The quadrupole moment Θ_xx of 1,3,4-thiadiazole from density matrices under an energy cap

1,3,4-Thiadiazole, C₂H₂N₂S, is the planar ring S–CH–N–N–CH, numbered 1 to 5 in that order. The ring atoms lie on a circle in the yz plane, with z pointing from its centre to S1 and numbers increasing from +z towards +y, and outside bonds are radial. Its bonds, and their symmetric copies, are S1–C2 = 1.73, C2–N3 = 1.31, N3–N4 = 1.34 and C–H = 1.09 Å. Ĥ is the Coulomb Hamiltonian of 6 π electrons (38 more are frozen) in 5 orbitals: π₁² π₂² π₃² of Hartree–Fock (RHF) in cc-pVDZ, and the 2 virtual π combinations closest to the STO-3G space. Its rounded integrals define a finite-basis problem, not the continuum one. Energies are in mEh, with totals counted from E(RHF) = −583.271 Eh. The Fock levels are π₁ −598 (25% each on N3 and N4), π₂ −404 (68% on S1), π₃ −392 (33% each on C2 and C5), π₄ 179 (33% each on C2 and C5) and π₅ 290 (33% each on N3 and N4). Percentages are uncertified weights of orbitals on atoms and, below, of vectors in excitations i → a of the RHF determinant (only the largest are listed).

ψ is the lowest of 28 ¹A₁ states (in C₂v), and A is the quadrupole moment Θ_xx, ½Σq(3x² − r²) over all charges q, about the centre of nuclear charge (in ea₀²). Operators are projected on these states. Enclose ⟨A⟩ in ψ by semidefinite programs over the 106 elements of the one- and two-electron density matrices, given the electron number N, the spin S and an upper bound U on the energy. Bounds are rounded outwards. Widths are taken from the printed bounds; other table entries, intermediate steps and diagnostics use unrounded values.

The one-electron matrix of A has the rounded eigenvalues 0.054, 1.561, 1.681, 2.523, 2.994, and the nuclei and frozen electrons add −8.853. Filling the unrounded ones from either end with 3 pairs gives A₋ = −2.26 ≤ A ≤ A₊ = 5.55. Shell by shell, RHF gives −8.853 (nuclei and frozen electrons) + 2×1.067 (π₁) + 2×0.912 (π₂) + 2×1.713 (π₃) ≈ −1.47. Every state has ⟨O†O⟩ ≥ 0 for O ~ aa (D), a†a† (Q) and a†a (G), and ⟨O†O + OO†⟩ ≥ 0 for aaa (T1) and a†aa (T2). For O ~ a†a that keep its spin and spatial symmetry, the eigenstate ψ also obeys 4 Brillouin equations ⟨[Ĥ, O]⟩ = 0 (B) and, being the lowest, stability, ⟨[O†, [Ĥ, O]]⟩ ≥ 0 (St). So ⟨A⟩ lies between the extremes of A over all density matrices that pass these tests and have ⟨Ĥ⟩ ≤ U; no gap is needed. With U = −54.98, from full CI, verified dual solutions give these intervals, whose widths are in units of 0.0925, the distance from RHF's −1.4683 to the uncertified true −1.3758:
conditions | largest block | seconds | energy ≥ | ⟨A⟩ | width
D and occupations ≤ 2 | 9 | 0.16 | −1056 | [−2.26, 4.72] | 75
DQ | 9 | 0.19 | −103 | [−1.74, −0.55] | 13
DQG | 13 | 0.30 | −58.4 | [−1.49, −1.22] | 2.9
DQG + B | 13 | 0.27 | −58.4 | [−1.43, −1.27] | 1.7
DQG + T1 + T2 | 63 | 1.9 | −54.991 | [−1.383, −1.368] | 0.16
DQG + T1 + T2 + B | 63 | 2.0 | −54.991 | [−1.3792, −1.3722] | 0.076

B removes 41% of the DQG width. It cannot raise the energy bound, since the relaxed set is closed under orbital rotations. T1 and T2 take the distance from that bound to U from 3.42 to 0.011, for which a square-root law predicts a width of 0.27×√(0.011/3.42) ≈ 0.015; it is 0.015. Keeping occupations between 0 and 2, DQG + B gives [−1.43, −1.24] without D, [−1.44, −1.05] without Q and [−1.49, −0.64] without G.

On states of this N and S, with the squares O†O sorted by O's spin, the DQG certificates read, with rounded multipliers, A + 1.49 ⪰ 0.0177(U − Ĥ) + squares, whose mean in ψ includes 38% from singlet G, 22% from singlet Q and 21% from triplet G; and −1.22 − A ⪰ 0.0222(U − Ĥ) + squares, whose mean in ψ includes 39% from singlet G, 30% from singlet Q and 14% from triplet G. DQG's extreme one-electron density matrices (uncertified) differ most in:
element | of A | at the minimum | in ψ | at the maximum
π₂–π₄ | 0.37 | −0.086 | −0.025 | 0.051
π₃–π₅ | 0.441 | −0.052 | 0.003 | 0.046
π₅ | 2.842 | 0.055 | 0.063 | 0.085
π₃ | 1.713 | 1.931 | 1.920 | 1.905
The minimum has |⟨[Ĥ, O]⟩| = 87 for the rotation of π₃ into π₅, and a violated doublet T2 condition, led by a†(π₃) a(π₁) a(π₄). The maximum has |⟨[Ĥ, O]⟩| = 77 for the rotation of π₃ into π₅, and a violated doublet T2 condition, led by a†(π₃) a(π₄) a(π₂).

Looser caps give these intervals, beside the extremes over genuine states under the same cap:
cap U | all ¹A₁ states (uncertified) | DQG | DQG + B | DQG + B + St
none | – | [−2.26, 5.55] | [−1.50, 5.50] | [−1.49, 3.51]
0 (RHF) | [−1.81, −0.72] | [−1.82, −0.64] | [−1.50, −0.80] | [−1.49, −0.80]
−53.3 (CISD) | [−1.46, −1.28] | [−1.52, −1.19] | [−1.44, −1.25] | [−1.44, −1.25]
−54.98 (full CI) | [−1.3803, −1.3714] | [−1.49, −1.22] | [−1.43, −1.27] | [−1.43, −1.27]

Under the RHF cap, DQG + B gives a narrower interval than perfect knowledge of which density matrices belong to states would. With no cap, B and St leave 64% of DQG's interval, and B alone 90%. The RHF value, −1.46833, is first excluded by DQG + B, and DQG + T1 + T2 + B proves that correlation in this space raises ⟨A⟩ by 0.0891 to 0.0962 ea₀². ⟨A⟩ is negative, as DQ is the first to prove.